Weighted clusters for the spin-1/2 XXZ model on the diamond-decorated simple cubic lattice, J = (1, 1), Δ = −0.25

Spins 1/2 sit on the infinite simple cubic lattice with every bond replaced by a bonded pair of sites, each joined to both its ends. Its 3D cell has seven sites (A, B1 to B6), and B1(0,1,0) is B1 shifted by (0,1,0) cells. Each cell's 15 bonds form two symmetry classes:
class 1, J₁ = 1: A–B1, A–B1(0,1,0), A–B2, A–B2(0,1,0), A–B3, A–B3(−1,0,0), A–B4, A–B4(−1,0,0), A–B5, A–B5(0,0,1), A–B6, A–B6(0,0,1) (making a connected net)
class 2, J₂ = 1: B1–B2, B3–B4, B5–B6 (making dimers)
H = Σ J (SˣᵢSˣⱼ + SʸᵢSʸⱼ + Δ SᶻᵢSᶻⱼ) counts each bond once, with Δ = −0.25 and ħ = 1. Bound the ground-state energy per site, e.

Bounds are rounded outwards (lower ones down, upper ones up). Unless stated otherwise, gaps and percentages come from the printed numbers.

Let t₁, t₂ be the means of ⟨SˣSˣ + SʸSʸ⟩ over each class and z₁, z₂ those of ⟨SᶻSᶻ⟩ over each class. Then e = (12/7)t₁ + (3/7)t₂ − (3/7)z₁ − (3/28)z₂. One bond splits by its total Sᶻ, with levels −0.4375, 0.5625, −0.0625. Term by term, e ≥ −(15/7) × 0.4375 = −0.9375.

Any state bounds e from above. These repeat a unit along the given cell vectors, perhaps with commuting or disjoint gates on top, so that interval arithmetic can evaluate them on the infinite lattice.
optimized unit | repeated by | e ≤
seven unentangled spins | (1,0,0) (0,1,0) (0,0,1) | −0.3214
seven spins with 15 commuting gates exp(−iθSᶻSᶻ), one a bond, in local axes | (1,0,0) (0,1,0) (0,0,1) | −0.3479
one 14-site cluster | (1,1,0) (1,0,1) (0,1,1) | −0.3461
one 14-site cluster joined by two 4-site gates | (1,0,0) (0,1,0) (0,0,2) | −0.3480

For Anderson's cluster bound, spread one cell's total couplings, 12 for t₁, 3 for t₂, −3 for z₁ and −0.75 for z₂, over the matching terms in a cluster, to make an operator W. Averaged over its symmetry copies, ⟨W⟩ = 7e in the ground state, so e ≥ λ/7 for its lowest eigenvalue λ. The weights can be tuned, and other terms added with weights that cancel over equivalent places, since neither changes that average. These are six of 40 clusters tried with tuned weights, each the best trade-off of bound and simplicity in its size range, except IV, picked as a weaker contrast:
I, a triangle with two of its eleven neighbours: A, B1, B2, B1(0,1,0), B2(0,1,0)
II, A with six of its twelve neighbours: A, B1, B2, B3, B6, B3(−1,0,0), B6(0,0,1)
III, A with eight of its twelve neighbours: A, B3, B6, B3(−1,0,0), B6(0,0,1), B4, B5, B4(−1,0,0), B5(0,0,1)
IV, a class-2 bond with its two neighbours and six further sites: B1, B2, A, A(0,−1,0), B1(0,1,0), B1(0,−1,0), B2(0,1,0), B2(0,−1,0), A(0,1,0), A(0,−2,0)
V, A with eleven of its twelve neighbours: A, B1, B2, B1(0,1,0), B3, B6, B3(−1,0,0), B6(0,0,1), B4, B5, B4(−1,0,0), B5(0,0,1)
VI, A with its twelve neighbours: A, B1, B2, B3, B4, B5, B6, B1(0,1,0), B2(0,1,0), B3(−1,0,0), B4(−1,0,0), B5(0,0,1), B6(0,0,1)

The table has certified lower bounds on e, with the number of free weights in brackets. The gap is from a row's best bound to the best trial state's energy, relative to that energy's magnitude, 0.3480.
cluster | sites | bonds by class | equal weights | tuned weights | added pair terms | added four-site terms | gap | seconds
I | 5 | 4+2 | −0.3869 | none free | none free | none free | 11% | <0.1
II | 7 | 6+1 | −0.5201 | −0.3787 (4) | −0.3750 (6) | −0.3749 (17) | 7.7% | 0.5
III | 9 | 8+4 | −0.3664 | none free | none free | none free | 5.3% | 0.4
IV | 10 | 12+3 | −0.3930 | −0.3791 (6) | −0.3789 (10) | −0.3778 (96) | 8.6% | 4
V | 12 | 11+5 | −0.3628 | −0.3607 (10) | −0.3593 (30) | not run | 3.2% | 2
VI | 13 | 12+6 | −0.3586 | none free | none free | not run | 3.0% | 0.5
The 9 sites of III beat the 10 of IV by 0.0114.

Number the sites of V from 1 to 12. Each row's terms share its weight evenly.
for | terms | equal weight | mean in a ground state of that W | tuned weight
t₁ | 1–2 | 12/11 | −0.258 | 1.4
t₁ | 1–3 | 12/11 | −0.258 | 1.4
t₁ | 1–4 | 12/11 | −0.273 | 0
t₁ | 1–5, 1–6, 1–7, 1–8 | 48/11 | −0.258 | 4.6
t₁ | 1–9, 1–10, 1–11, 1–12 | 48/11 | −0.258 | 4.6
t₂ | 2–3 | 0.6 | 0.185 | 0.6
t₂ | 5–9, 6–10, 7–11, 8–12 | 2.4 | 0.185 | 2.4
z₁ | 1–2 | −3/11 | −0.023 | −0.5
z₁ | 1–3 | −3/11 | −0.023 | −0.5
z₁ | 1–4 | −3/11 | −0.023 | 0.8
z₁ | 1–5, 1–6, 1–7, 1–8 | −12/11 | −0.023 | −1.4
z₁ | 1–9, 1–10, 1–11, 1–12 | −12/11 | −0.023 | −1.4
z₂ | 2–3 | −0.15 | 0.065 | −0.2
z₂ | 5–9, 6–10, 7–11, 8–12 | −0.6 | 0.065 | −0.55
Equal weights let t₁ be −0.273 on 1–4 but −0.258 on the equivalent 1–9. Tuning gives these two terms the weights 0 and 1.2, and both means become −0.260 in a mixture of the tuned W's lowest states. For total Sᶻ = 0, 1, 2, 3, 4, W's lowest levels are −2.5248, −2.5150, −2.4559, −2.3462, −2.1582, and no other sector goes below the least of them. With these rounded weights, interval Cholesky factorization proves W ≥ −2.5248, so e ≥ −0.3607.

That optimum still tells apart operators that the lattice makes equivalent. Added terms equalize the sets (a), (b) and (c) in turn, each the best of up to four tried, using nine of the 20 further free weights.
set | added terms | mean just before its turn | weight
(a) | Sᶻ₂Sᶻ₅, Sᶻ₂Sᶻ₆, Sᶻ₂Sᶻ₇, Sᶻ₂Sᶻ₈ | −0.033 | −0.23
(a) | Sᶻ₃Sᶻ₉, Sᶻ₃Sᶻ₁₀, Sᶻ₃Sᶻ₁₁, Sᶻ₃Sᶻ₁₂ | −0.033 | −0.55
(a) | Sᶻ₄Sᶻ₅, Sᶻ₄Sᶻ₆, Sᶻ₄Sᶻ₇, Sᶻ₄Sᶻ₈ | −0.022 | 0.78
(a) | Sᶻ₅Sᶻ₆, Sᶻ₅Sᶻ₈, Sᶻ₆Sᶻ₇, Sᶻ₇Sᶻ₈ | −0.033 | 0.17
(a) | Sᶻ₉Sᶻ₁₀, Sᶻ₉Sᶻ₁₂, Sᶻ₁₀Sᶻ₁₁, Sᶻ₁₁Sᶻ₁₂ | −0.033 | −0.17
(b) | SˣSˣ + SʸSʸ on 2–9, 2–10, 2–11, 2–12 | 0.261 | 0.22
(b) | SˣSˣ + SʸSʸ on 3–5, 3–6, 3–7, 3–8 | 0.261 | 0.22
(b) | SˣSˣ + SʸSʸ on 4–9, 4–10, 4–11, 4–12 | 0.242 | −0.45
(b) | SˣSˣ + SʸSʸ on 5–10, 5–12, 6–9, 6–11, 7–10, 7–12, 8–9, 8–11 | 0.258 | 0.01
(c) | SˣSˣ + SʸSʸ on 2–4 | 0.243 | −0.06
(c) | SˣSˣ + SʸSʸ on 5–7, 6–8 | 0.247 | −0.06
(c) | SˣSˣ + SʸSʸ on 9–11, 10–12 | 0.260 | 0.12
The 14 earlier weights are now 2.68, 4.09, −0.23, 2.87, 2.59, 2.04, 0.96, −1.1, −3.04, 1.09, −0.07, 0.12, −0.06, −0.69. With this rounding, W ≥ −2.5171, so e ≥ −0.3596, a gain of 0.0011. With unrounded weights, the three steps bring 26%, 63% and 11% of the gain. The table's −0.3593 comes from a separate certificate, with all 30 free weights tuned to seven decimals.

The best lower bound is the table's entry for VI with equal weights, whose certificate isn't printed. So −0.3586 ≤ e ≤ −0.3480, which is 0.0266 to 0.0372 below the unentangled state's −0.3214. Diagonalizing 14 sites with periods (1,1,0) (1,0,1) (0,1,1) gives an uncertified −0.3585.
uncertified mean | optimum of cluster VI | best trial state | difference × coefficient in e
t₁ | −0.2578 | −0.2476 | 0.0175
t₂ | 0.1893 | 0.1816 | −0.0033
z₁ | −0.0205 | −0.0137 | −0.0029
z₂ | 0.0607 | 0.0684 | −0.0008
The last column adds up to 0.0105, which differs from cluster VI's gap of 0.0106 owing to rounding.

Retuning cluster V, without added terms, at other values of Δ gives these bounds, beside its uncertified means:
Δ | e ≥ | t₁ | t₂ | z₁ | z₂
−0.85 | −0.4554 | 0.00 | 0.00 | 0.25 | 0.25
−0.65 | −0.3572 | −0.25 | 0.17 | −0.02 | 0.08
−0.45 | −0.3584 | −0.26 | 0.18 | −0.02 | 0.07
−0.05 | −0.3640 | −0.26 | 0.20 | −0.02 | 0.05
0.15 | −0.3684 | −0.27 | 0.22 | −0.02 | 0.03
0.55 | −0.3804 | −0.27 | 0.24 | −0.02 | 0.01
Used as a trial state at another Δ, the original ground state has energy e + ((12/7)z₁ + (3/7)z₂)(Δ + 0.25), which can't be below that row's bound. Since e ≤ −0.3480, Δ = 0.55 gives (12/7)z₁ + (3/7)z₂ ≥ (−0.3804 + 0.3480)/0.8 ≥ −0.041 and Δ = −0.65 gives (12/7)z₁ + (3/7)z₂ ≤ (−0.3572 + 0.3480)/(−0.4) ≤ 0.023.